Bounds on the spread of a π₁ hole in 2-fluorothiophene

2-Fluorothiophene, C₄H₃FS, is the planar ring S–C(F)–CH–CH–CH, numbered 1 to 5 in that order, with F6 on C2. The ring atoms lie on a circle in the yz plane, with z pointing from its centre to S1 and numbers increasing from +z towards +y, and outside bonds are radial. It has S1–C2 = 1.73, C2–C3 = 1.38, C3–C4 = 1.42, C4–C5 = 1.38, C5–S1 = 1.72, C2–F6 = 1.32 and C–H = 1.09 Å. Ĥ is the Coulomb Hamiltonian of 8 π electrons (44 more are frozen) in 6 orbitals: π₁² π₂² π₃² π₄² of Hartree–Fock (RHF) in cc-pVDZ, and the 2 virtual π combinations closest to the STO-3G space. Its rounded integrals define a finite-basis problem, not the continuum one. Energies are in eV, with totals counted from E(RHF) = −650.146 Eh. The Fock levels are π₁ −19.60 (85% on F6), π₂ −14.35 (32% on S1), π₃ −9.67 (53% on S1), π₄ −8.97 (37% on C5), π₅ 5.59 (33% on C2) and π₆ 9.40 (37% on C4). Percentages are uncertified weights of orbitals on atoms and, below, of vectors in excitations i → a of the RHF determinant (only the largest are listed).

ψ is the lowest of 105 ¹A′ states (in Cs). An electron is suddenly removed from π₁. Bound the probability F(t) that the ion is left less than t above ψ, from k Lanczos steps on the normalized hole state. Their diagonal and off-diagonal elements a_k and b_k are fixed by its first 2k energy moments (ψ comes from an untimed, verified diagonalization). Bounds are rounded outwards. Widths are taken from the printed bounds; other table entries, intermediate steps and diagnostics use unrounded values.

The π₁ spin orbital has occupation 0.9989, and its hole spreads over 210 ²A″ states with mean a₁ = 19.540, against Koopmans' 19.60. The variance, b₁² = 3.768², is 44% π₁ π₄ → π₅, 16% π₁² → π₅ and 14% π₁ π₂ → π₅. By Cantelli, F(16) ≤ 3.768²/(3.768² + 3.540²) ≈ 0.532 and F(28) ≥ 8.460²/(3.768² + 8.460²) ≈ 0.834.

With a₂ = 39.814 and b₂ = 11.873, the orthonormal polynomials at t = 22 are p₁ = 2.460/3.768 = 0.6529 and p₂ = (−17.814×0.6529 − 3.768)/11.873 = −1.2970. So a line at 22 can hold at most 1/(1 + 0.6529² + 1.2970²) ≈ 0.322. It does so when the Lanczos matrix is extended to 3×3 with the diagonal element 22 − 11.873×0.6529/(−1.2970) ≈ 28.0, which gives the rounded weights 0.6652 at 17.8, 0.3217 at 22 and 0.0131 at 47.5. By the Chebyshev–Markov–Stieltjes inequalities, its weight below t, without and with that line, encloses the true one: F(22) is in [0.665, 0.987]. No gap is needed.

The chain goes on with (a, b) = (41.5, 8.7), (41.1, 20.2), …, and 32 steps take 1 ms. The table bounds F(t), and its last row the most that any cell of a fine partition of the energy axis can hold:
t | k = 1 | k = 2 | k = 4 | k = 8 | k = 16 | k = 32
16 | [0, 0.532] | [0, 0.231] | [0, 0.037] | [0, 0.024] | [0, 0.012] | [0.002, 0.005]
18 | [0, 0.857] | [0, 0.739] | [0, 0.502] | [0, 0.385] | [0.001, 0.304] | [0.010, 0.239]
19 | [0, 0.980] | [0, 0.977] | [0.168, 0.940] | [0.281, 0.932] | [0.370, 0.927] | [0.580, 0.923]
20 | [0.014, 1] | [0.207, 0.985] | [0.654, 0.946] | [0.755, 0.936] | [0.837, 0.929] | [0.910, 0.924]
21 | [0.130, 1] | [0.490, 0.986] | [0.792, 0.951] | [0.847, 0.940] | [0.896, 0.931] | [0.919, 0.925]
22 | [0.298, 1] | [0.665, 0.987] | [0.843, 0.956] | [0.878, 0.944] | [0.911, 0.932] | [0.921, 0.926]
24 | [0.583, 1] | [0.821, 0.989] | [0.883, 0.968] | [0.903, 0.955] | [0.921, 0.939] | [0.924, 0.933]
28 | [0.834, 1] | [0.912, 0.993] | [0.916, 0.991] | [0.927, 0.982] | [0.933, 0.974] | [0.938, 0.963]
any one line | ≤ 1 | ≤ 0.98 | ≤ 0.93 | ≤ 0.92 | ≤ 0.88 | ≤ 0.73

Diagonalization (uncertified) finds the main lines 0.17 at 17.88 (32% π₃² → π₅), 0.35 at 18.64 (33% π₁ hole), 0.39 at 18.95 (37% π₁ hole) and 0.012 at 28.77 (24% π₁ π₄² → π₅²). The widest interval left, at t = 19, is 0.05 eV from the line at 18.95. No line has half the weight, but 32 steps do not prove it.

For each hole, the same bounds on F at a window's two ends bound the weight in it:
hole | occupation | a₁ | b₁ | k | heaviest Ritz line | window | weight in it
π₁ | 0.999 | 19.54 | 3.77 | 32 | 0.618 at 18.71 | 17 to 21 | [0.910, 0.921]
π₂ | 0.989 | 14.55 | 2.77 | 32 | 0.698 at 12.98 | 11 to 15 | [0.697, 0.698]
π₃ | 0.987 | 9.94 | 2.72 | 32 | 0.948 at 9.38 | 7 to 11 | [0.954, 0.955]
π₄ | 0.962 | 9.69 | 2.76 | 32 | 0.926 at 9.03 | 7 to 11 | [0.933, 0.934]